Rabi-coupled bosons on the simple orthorhombic lattice at filling 1

Each site of the infinite simple orthorhombic lattice holds any number of bosons a and b, with n = n_a + n_b. A site has 2 a-axis bonds, 2 b-axis bonds and 2 c-axis bonds.
H = −Σ_a-axis K_ij − 2 Σ_b-axis K_ij − 3 Σ_c-axis K_ij + Σ u_i, with K_ij = a_i†a_j + b_i†b_j + h.c. and u = 50n_a(n_a − 1) + 50n_b(n_b − 1) + 50n_a n_b − 8(a†b + b†a).
Bound e, the lowest energy per site at mean density ⟨n⟩ = 1.

Bounds and percentage ranges are rounded outwards (lower ends down, upper ends up). Gaps and other percentages come from the printed numbers.

Anderson's bound writes H as a sum of overlapping cluster Hamiltonians h, each at least its lowest level. Single bonds need no chemical potential here. Each h conserves N = Σ n, so small N can be diagonalized (levels at or near the minimum are rounded down, to certified floors). For the tail of large N, h is bounded by a sum of one-site floors, since ±K_ij ≤ n_i + n_j, and minimizing over the composition, with a†b + b†a ≤ n, gives u ≥ (75/2)n² − 58n.
An a-axis bond has h = −K₁₂ + (1/12)(u₁ + u₂). On |b, b⟩, |a, b⟩, |a, a⟩, |b², 0⟩, |ab, 0⟩, |a², 0⟩ (symmetrized) it is [0, −(2/3)√2, 0, −2, 0, 0; −(2/3)√2, 0, −(2/3)√2, 0, −2, 0; 0, −(2/3)√2, 0, 0, 0, −2; −2, 0, 0, 25/3, −(2/3)√2, 0; 0, −2, 0, −(2/3)√2, 25/6, −(2/3)√2; 0, 0, −2, 0, −(2/3)√2, 25/3]. For N = 0…2 the lowest levels are 0, −1.667, −1.9625. For whole n the floor is 3.125n² − (35/6)n ≥ 3.5n − 149/24 on each end, so h ≥ 3.5N − 149/12, which is at least −1.9167 from N = 3 on.
A b-axis bond has 2 times the h of an a-axis bond.
A c-axis bond has 3 times the h of an a-axis bond.
So e ≥ −1.9625 − 3.925 − 5.8875 ≥ −11.775.

Trial states bound e from above. The best Gutzwiller product of one-site states that was found has probabilities P(0), P(1), … ≈ 0.011, 0.978, 0.011, <0.001, … with |⟨a⟩| = 0.17 and |⟨b⟩| = 0.17. From its unrounded amplitudes, on-site energy −7.2902 and hopping −0.7246 give e ≤ −8.014. Products of clusters of 2 sites, holding 1/2 of the c-axis bonds, give −8.258. Those of 3 sites, holding 2/3 of the c-axis bonds, give −8.345. A pair gas starts from n = 1 everywhere, each site in its lowest state, with energy −8. Exciting a bond to the normalized first-order correction to its two sites costs Δ = 65.58, with matrix element τ = 1.948, 3.895 and 5.843 on a-axis, b-axis and c-axis bonds. Let ψ be the square root of a distribution that excites disjoint bonds with weight y² each, y = 0.028, 0.057 and 0.086. As ψ ≥ 0 and no off-diagonal element of H is positive, other hops can be dropped, and a bond that is excited with probability w adds at most w(Δ − 2τ/y). The monomer–dimer recursion gives w ≥ 0.0007504, 0.003117 and 0.007125. With 1, 1 and 1 bonds per site that adds at most −0.777, so e ≤ −8.777.

In the table, a cluster's bonds first have equal weights within a class, each with its share of its ends. Then each u, n and bond gets its own weight. The chemical potential is optimized for every entry. Sectors up to the listed N are certified one by one, on symmetric states, which hold the lowest level by Perron–Frobenius. Gaps from the reweighted bounds to −8.777 are relative to T = 1.50, the size of the retained hopping energy in the pair gas.
clusters | sites | N ≤ | states in the largest sector | e ≥ (equal) | e ≥ (reweighted) | gap | seconds
bonds | 2, 2, 2 | 18 | 670 | −11.775 | −11.775 | 200% | 2
pairs of adjacent bonds of one class | 3, 3, 3 | 7 | 416 | −10.749 | −10.543 | 118% | 1
4-rings | 4, 4, 4 | 8 | 1635 | −10.390 | −10.207 | 95% | 1

Once averaged over the lattice's symmetries, a state has the same ⟨n⟩, ⟨u⟩ and ⟨K⟩ throughout each class, and reweighting exploits that. The optimum of the equally weighted 4-rings has these uncertified averages (leaving out a cluster whose bonds' best weights are nearly 0, where any missing share lies):
part | averages | its best share of the class's u or K
α: 4 sites of degree 2 | ⟨n⟩ = 1.00, ⟨u⟩ = −5.528 | 0.33
2 a-axis bonds α–α | ⟨K⟩ = 0.47 | 0.99
2 c-axis bonds α–α | ⟨K⟩ = 0.96 | 0.33
β: 4 sites of degree 2 | ⟨n⟩ = 1.00, ⟨u⟩ = −5.616 | 0.67
2 b-axis bonds β–β | ⟨K⟩ = 0.66 | 1.00
2 c-axis bonds β–β | ⟨K⟩ = 0.85 | 0.67
After reweighting, ⟨u⟩ = −5.630 on sites, ⟨K⟩ = 0.76 on a-axis bonds, ⟨K⟩ = 0.76 on c-axis bonds and ⟨K⟩ = 0.76 on b-axis bonds. Leaving the weights of n, of u or of the bonds unoptimized gives −10.207, −10.361 or −10.389. With all weights free, also making equivalent sites agree on every P(n) up to n = 4 adds nothing visible. Thus −10.207 ≤ e ≤ −8.777, and the Gutzwiller bound is too high by 50% to 147% of T.

With the hopping scaled by s, using reweighted 4-rings:
s | e ≥ | Gutzwiller e ≤
1/4 | −8.131 | −8.000
1/2 | −8.531 | −8.000
3/4 | −9.217 | −8.000
5/4 | −11.502 | −8.631
3/2 | −13.082 | −9.848
2 | −16.933 | −13.255
As e is concave in s, the true hopping energy at s = 1 is at least (−16.933 + 8.777)/1 = −8.156 and at most (−8.777 + 8.131)/0.75 < −0.861.